Bazley's bounds for two particles on a 3-sphere, with inverse-quartic repulsion

Two spin-½ fermions on the surface of a 3-sphere in ℝ⁴ have H = −½(∇₁² + ∇₂²) + V, with V = 20/r⁴ along the chord r, for unit radius. E is the lowest level of symmetry ³P°, whose states are functions of r times z₁ − z₂.

Bounds are rounded outwards (lower ones down, upper ones up); a tiny safety margin can shift even round values. Gaps come from the printed numbers.

Write the state as f(r) times the free state with orbital momenta 0 and 1. On f, H = 3/2 + K + V, and means ⟨…⟩ have the weight r⁴(4 − r²)^(1/2) on [0, 2]. Here Krᵏ = ¼k(k + 6) rᵏ − k(k + 3) rᵏ⁻², so Kr² = −10 + 4r². ⟨Krᵏ⟩ = 0 gives ⟨r⁻⁴⟩ = 1/2, ⟨r⁻²⟩ = 1/2, ⟨r²⟩ = 5/2, ⟨r⁴⟩ = 7, ⟨r⁶⟩ = 21 and ⟨r⁸⟩ = 66.

K has eigenfunctions f₀ = 1 and f₁ = 1 − (2/5)r², at 0 and 4, and ⟨f₁²⟩ = ⟨1 − (4/5)r² + (4/25)r⁴⟩ = 1 − 2 + 28/25 = 3/25. If P projects on the first n, Schwarz's inequality gives Bazley's V ≥ P(PV⁻¹P)⁻¹P. K plus this smaller operator is an n × n matrix with all other levels untouched, so its levels are lower bounds. V⁻¹ = r⁴/20 needs
⟨f₀|r⁴|f₀⟩ = ⟨r⁴⟩ = 7
⟨f₀|r⁴|f₁⟩ = ⟨r⁴ − (2/5)r⁶⟩ = 7 − 42/5 = −7/5
⟨f₁|r⁴|f₁⟩ = ⟨r⁴ − (4/5)r⁶ + (4/25)r⁸⟩ = 7 − 84/5 + 264/25 = 19/25.
Normalized, V⁻¹ ≈ [[0.3500, −0.2021], [−0.2021, 0.3167]], which is inverted before rounding.
n = 1 gives the level 20/7 ≈ 2.857 < 4, so E − 3/2 ≥ 2.857.
For n = 2, inverting and adding K gives [[4.524, 2.887], [2.887, 9.000]], with lowest eigenvalue 6.762 − √(2.238² + 2.887²) ≈ 3.109 < 10, so E − 3/2 ≥ 3.109.

From above, ⟨1/r⁴ − (2/5)/r²⟩ = 1/2 − 1/5 = 3/10 and ⟨1/r⁴ − (4/5)/r² + 4/25⟩ = 1/2 − 2/5 + 4/25 = 13/50 give the Ritz matrix [[10.000, 17.321], [17.321, 47.333]], with lowest eigenvalue 28.6665 − √(18.6665² + 17.321²) ≈ 3.202. Here are the bounds on E − 3/2, with gaps relative to V's shift of this level, about 3.12.
n | lower | upper | gap
1 | 2.857 | 10.001 | 229%
2 | 3.109 | 3.203 | 3.0%
4 | 3.1163 | 3.1204 | 0.13%
8 | 3.118056 | 3.118085 | 0.00093%
16 | 3.118060906 | 3.118060934 | 9.0×10⁻⁷%
32 | 3.11806091164 | 3.11806091165 | 3.2×10⁻¹⁰%
Altogether 4.61806091164 ≤ E ≤ 4.61806091165.